TM gap above band 3 of a centred rectangular photonic crystal of round rods, with plane group c2mm

Light in the plane of an infinite crystal obeys −∇²E = (2πν)² εE, for the field perpendicular to the plane, where ν is 1 over the vacuum wavelength. The cell is spanned by perpendicular vectors of lengths 1 and 1.5, with the extra translation (1/2, 1/2). With centres in fractional coordinates, ε = 9 in discs of radius 0.07 centred at (0, 0.3) and (0, 0.7); ε = 9 in a disc of radius 0.1 centred at (0, 0); and ε = 1 elsewhere. Bound max ν₃(k) and min ν₄(k) over the Brillouin zone.

Bounds, including that on |k|, are rounded outwards (lower ones down, upper ones up). So are the percentages that bound gap/midgap, which come from the printed bounds on ν.

Wave vectors are listed in the reciprocal basis, so exp(2πi G·r) is periodic for integers G = (h, j) with h + j even, and |G|² = h² + (4/9)j². The discs fill f = 4×π×0.07²/1.5 ≈ 0.04105 and 2×π×0.1²/1.5 ≈ 0.04189 of the cell. So ε has mean 1.664 and Fourier coefficients 8 × Σ f F S, where F = 2J₁(x)/x at x = 2π|G| × radius, and S is the mean of exp(−2πi G·r) over the centres. These are the first few, with each entry calculated from unrounded values:

G | G² | x | F | S | coefficient
(1, 1) | 13/9 | 0.53, 0.76 | 0.965, 0.930 | −0.309, 1 | 0.214
(0, 2) | 16/9 | 0.59, 0.84 | 0.958, 0.915 | −0.809, 1 | 0.052
(2, 0) | 4 | 0.88, 1.26 | 0.906, 0.815 | 1, 1 | 0.571
(1, 3) | 5 | 0.98, 1.40 | 0.884, 0.773 | 0.809, 1 | 0.494
(2, 2) | 52/9 | 1.06, 1.51 | 0.867, 0.741 | −0.809, 1 | 0.018
(0, 4) | 64/9 | 1.17, 1.68 | 0.838, 0.688 | 0.309, 1 | 0.315
(3, 1) | 85/9 | 1.35, 1.93 | 0.788, 0.601 | −0.309, 1 | 0.121

Write [g] for a function's matrix in the kept plane waves. Ritz's method, with [ε], gives upper bounds. By Cauchy–Schwarz, multiplication by a positive g is at least the operator that is [1/g]⁻¹ on those waves and 0 on the rest. Apply that to g = c − ε, with a constant c > 9. The omitted waves then decouple and see ε = c. So replacing [ε] by c − [1/g]⁻¹ gives lower bounds, so long as each omitted wave has |k + G|² ≥ cν².

Symmetry and time reversal leave 1/4 of the zone, a quadrilateral with corners Γ = (0, 0), (0, 1), (13/18, 0) and (5/18, 1). There |k| ≤ 0.7223, so c = (least omitted |G| − 0.7223)²/1.13², rounded down, serves up to ν = 1.13. Where a coarse search puts the edges:

waves | next G² | c | ν₃ at Γ | ν₄ at (0, 1) | time
17 | 64/9 | 2.96 | ≤ 0.779, no lower bound | ≤ 0.953, no lower bound | 4 ms
43 | 20 | 11 | [0.633, 0.742] | [0.851, 0.943] | 10 ms
133 | 541/9 | 38.7 | [0.7214, 0.7293] | [0.9292, 0.9343] | 40 ms
347 | 149 | 103 | [0.7268, 0.7290] | [0.9325, 0.9336] | 0.4 s

With 347 waves, the symmetry points and corners have:

k | vacuum ν² | ν₃ | ν₄
Γ | 0, 13/9 (×4) | [0.726, 0.729] | [1.059, 1.061]
(1/2, 1/2) | 13/36 (×2), 5/4 (×2) | [0.677, 0.680] | [0.980, 0.982]
(0, 1) | 4/9 (×2), 1 (×2) | [0.650, 0.652] | [0.932, 0.934]
(13/18, 0) | 0.52 (×3), 1.63 | [0.575, 0.577] | [0.984, 0.987]

The quadratic form is convex in k. So on a triangle, the top Ritz value in the centre's three lowest states is greatest at a corner, and bounds ν₃ from above. Five triangles give ν₃ ≤ 0.8243:

corners | its ν there
Γ, (0, 1), (5/36, 1/2) | 0.8002, 0.6750, 0.7000
Γ, (1/2, 1/2), (5/36, 1/2) | 0.7911, 0.6935, 0.7091
Γ, (13/18, 0), (1/2, 1/2) | 0.8243, 0.6124, 0.7095
(5/36, 1/2), (0, 1), (5/18, 1) | 0.7206, 0.6790, 0.5928
(5/36, 1/2), (1/2, 1/2), (5/18, 1) | 0.7090, 0.7151, 0.5939

For ν₄, take the lower-bound form, replace it by its tangent in k at the centre, and add a large penalty, of rank three, on its own three lowest states there. The least eigenvalue is then at most ν₄², and concave in k, so it's least at a corner. Five triangles give ν₄ ≥ 0.9008:

corners | its ν there
Γ, (0, 1/2), (5/36, 1/2) | 1.0429, 0.9699, 0.9689
Γ, (1/2, 1/2), (5/18, 1) | 0.9745, 0.9516, 0.9301
Γ, (13/18, 0), (1/2, 1/2) | 0.9628, 0.9399, 0.9430
(0, 1/2), (0, 1), (5/36, 1/2) | 0.9690, 0.9078, 0.9720
(5/36, 1/2), (0, 1), (5/18, 1) | 0.9644, 0.9008, 0.9656

Now bisect the worst cell repeatedly, each half keeping its parent's bound if that is better.

triangles | max ν₃ ≤ | min ν₄ ≥ | gap/midgap ≥ | time
2 + 2 | 0.8609 | 0.8385 | not proved | 0.2 s
5 + 5 | 0.8243 | 0.9008 | 8.8% | 0.6 s
20 + 20 | 0.7321 | 0.9322 | 24.0% | 2.5 s
80 + 80 | 0.7290 | 0.9325 | 24.4% | 9.3 s

So 0.7290 < ν < 0.9325 has no TM mode. Conversely ν₃ ≥ 0.7268 at Γ and ν₄ ≤ 0.9336 at (0, 1), which encloses both edges and limits the ratio to 25.0%. Before rounding, the cutoff's uncertainty in those two levels makes up nearly all of the enclosures' combined width. Those two Ritz states hold 78% and 22% of their electric energy where ε = 9.

TE modes fill this gap: band 3 runs from below 0.681 at (13/18, 0) to above 1.076 at Γ.

With 149 waves and other sizes:

radius | max ν₃ | min ν₄
0.055, 0.085 | [0.811, 0.828] | [0.964, 0.970]
0.065, 0.095 | [0.745, 0.760] | [0.941, 0.949]
0.075, 0.105 | [0.690, 0.704] | [0.909, 0.919]
0.085, 0.115 | [0.645, 0.657] | [0.871, 0.882]

Raising ε anywhere lowers every frequency, so 0.828 < ν < 0.871 stays free of TM modes even if each radius errs independently by up to 0.015.